The second gap of the optical superlattice −0.8 cos 4x − 1.5 cos 8x − 1.5 cos 10x

An atom on the infinite line has H = −d²/dx² + V with V = −0.8 cos 4x − 1.5 cos 8x − 1.5 cos 10x, of period π, in recoil units. Bound the gap between bands 2 and 3.

Bounds are rounded outwards (lower ones down, upper ones up). Percentages, and bounds on the gap for this V, come from the printed numbers.

V is even, so by Floquet theory gap n lies between the levels aₙ and bₙ that grow out of cos nx and sin nx. Here they are a₂ and b₂, of period π. Adding the amplitudes gives V ≥ v = −3.8.

a₂ is the second level among 1, cos 2x, cos 4x, …, where
V × 1 = −0.8 cos 4x − 1.5 cos 8x − 1.5 cos 10x
V cos 2x = −0.4 cos 2x − 1.15 cos 6x − 0.75 cos 8x − 0.75 cos 10x − 0.75 cos 12x
V cos 4x = −0.4 − 0.75 cos 4x − 0.75 cos 6x − 0.4 cos 8x − 0.75 cos 12x − 0.75 cos 14x
Twice the mean of f(H − E)g, for f and g up to cos 4x, is the matrix

  [−2E, 0, −0.8]
  [0, 3.6 − E, 0]
  [−0.8, 0, 15.25 − E]

At E = 3.601 its pivots in Gaussian elimination (exact in sign) are −7.20, −0.00100 and 11.7. As two are negative, min–max gives a₂ < 3.601. On the omitted waves H − E ≥ q² + v − E, where q ≥ 6 is the wave number. So the Schur complement is at least the matrix minus Σ uuᵀ/(q² + v − E), with u each wave's column of couplings. For the lower bound take E = 3.533:

omitted | u | denominator
cos 6x | (0, −1.15, −0.75) | 36 − 3.8 − 3.533 = 28.667
cos 8x | (−1.5, −0.75, −0.4) | 64 − 3.8 − 3.533 = 56.667
cos 10x | (−1.5, −0.75, 0) | 100 − 3.8 − 3.533 = 92.667
cos 12x | (0, −0.75, −0.75) | 144 − 3.8 − 3.533 = 136.667
cos 14x | (0, 0, −0.75) | 196 − 3.8 − 3.533 = 188.667

The entries that change are
(1, 1): −7.066 − 2.25/56.667 − 2.25/92.667 ≈ −7.129986
(1, 2): 0 − 1.125/56.667 − 1.125/92.667 ≈ −0.031993
(1, 3): −0.8 − 0.6/56.667 ≈ −0.810588
(2, 2): 0.067 − 1.3225/28.667 − 0.5625/56.667 − 0.5625/92.667 − 0.5625/136.667 ≈ 0.000754
(2, 3): 0 − 0.8625/28.667 − 0.3/56.667 − 0.5625/136.667 ≈ −0.039497
(3, 3): 11.717 − 0.5625/28.667 − 0.16/56.667 − 0.5625/136.667 − 0.5625/188.667 ≈ 11.687457

The pivots become −7.13, 0.000898 and 10.3. As only one is negative, a₂ ≥ 3.533.

b₂ is the lowest level among sin 2x, sin 4x, sin 6x, …, where
V sin 2x = 0.4 sin 2x + 0.35 sin 6x + 0.75 sin 8x − 0.75 sin 10x − 0.75 sin 12x
V sin 4x = 0.75 sin 4x + 0.75 sin 6x − 0.4 sin 8x − 0.75 sin 12x − 0.75 sin 14x
V sin 6x = 0.35 sin 2x + 0.75 sin 4x − 0.4 sin 10x − 0.75 sin 14x − 0.75 sin 16x
Up to sin 6x the matrix is

  [4.4 − E, 0, 0.35]
  [0, 16.75 − E, 0.75]
  [0.35, 0.75, 36 − E]

At E = 4.397 its pivots are 0.00300, 12.4 and −9.28. As one is negative, b₂ < 4.397. For the lower bound take E = 4.375:

omitted | u | denominator
sin 8x | (0.75, −0.4, 0) | 64 − 3.8 − 4.375 = 55.825
sin 10x | (−0.75, 0, −0.4) | 100 − 3.8 − 4.375 = 91.825
sin 12x | (−0.75, −0.75, 0) | 144 − 3.8 − 4.375 = 135.825
sin 14x | (0, −0.75, −0.75) | 196 − 3.8 − 4.375 = 187.825
sin 16x | (0, 0, −0.75) | 256 − 3.8 − 4.375 = 247.825

The entries that change are
(1, 1): 0.025 − 0.5625/55.825 − 0.5625/91.825 − 0.5625/135.825 ≈ 0.004657
(1, 2): 0 + 0.3/55.825 − 0.5625/135.825 ≈ 0.001233
(1, 3): 0.35 − 0.3/91.825 ≈ 0.346733
(2, 2): 12.375 − 0.16/55.825 − 0.5625/135.825 − 0.5625/187.825 ≈ 12.364998
(2, 3): 0.75 − 0.5625/187.825 ≈ 0.747005
(3, 3): 31.625 − 0.16/91.825 − 0.5625/187.825 − 0.5625/247.825 ≈ 31.617993

The pivots become 0.00466, 12.4 and 5.77. As none is negative, b₂ ≥ 4.375.

So 0.774 ≤ b₂ − a₂ ≤ 0.864. With other numbers of waves in each sector:

waves | a₂ | b₂ | uncertainty/gap | time
2 | [3.533, 3.601] | [4.375, 4.401] | 11% | 2 ms
3 | [3.533, 3.601] | [4.375, 4.397] | 11% | 2 ms
4 | [3.538, 3.560] | [4.376, 4.387] | 3.9% | 2 ms
5 | [3.539, 3.550] | [4.3767, 4.3809] | 1.8% | 2 ms
6 | [3.5397, 3.5440] | [4.3768979, 4.3768994] | 0.51% | 3 ms
7 | [3.539872, 3.539885] | [4.3768979, 4.3768993] | 0.0017% | 3 ms
8 | [3.5398724, 3.5398794] | [4.37689794, 4.37689827] | 0.00088% | 2 ms

The gap therefore lies in [0.83701854, 0.83702587].

Perturbatively, a₂ − b₂ is about twice the amplitude for scattering from wave number −2 to 2. Keeping only forward steps:
−2 → 2: −0.4
Twice that is about −0.800, which is 0.956 times the true value.

Changing one amplitude:

amplitude of cos 10x | a₂ − b₂
1.5 | [−0.838, −0.837]
0 | [−0.838, −0.837]
−0.75 | [−0.838, −0.837]
−1.5 | [−0.838, −0.837]
−3 | [−0.837, −0.836]
−4.5 | [−0.837, −0.836]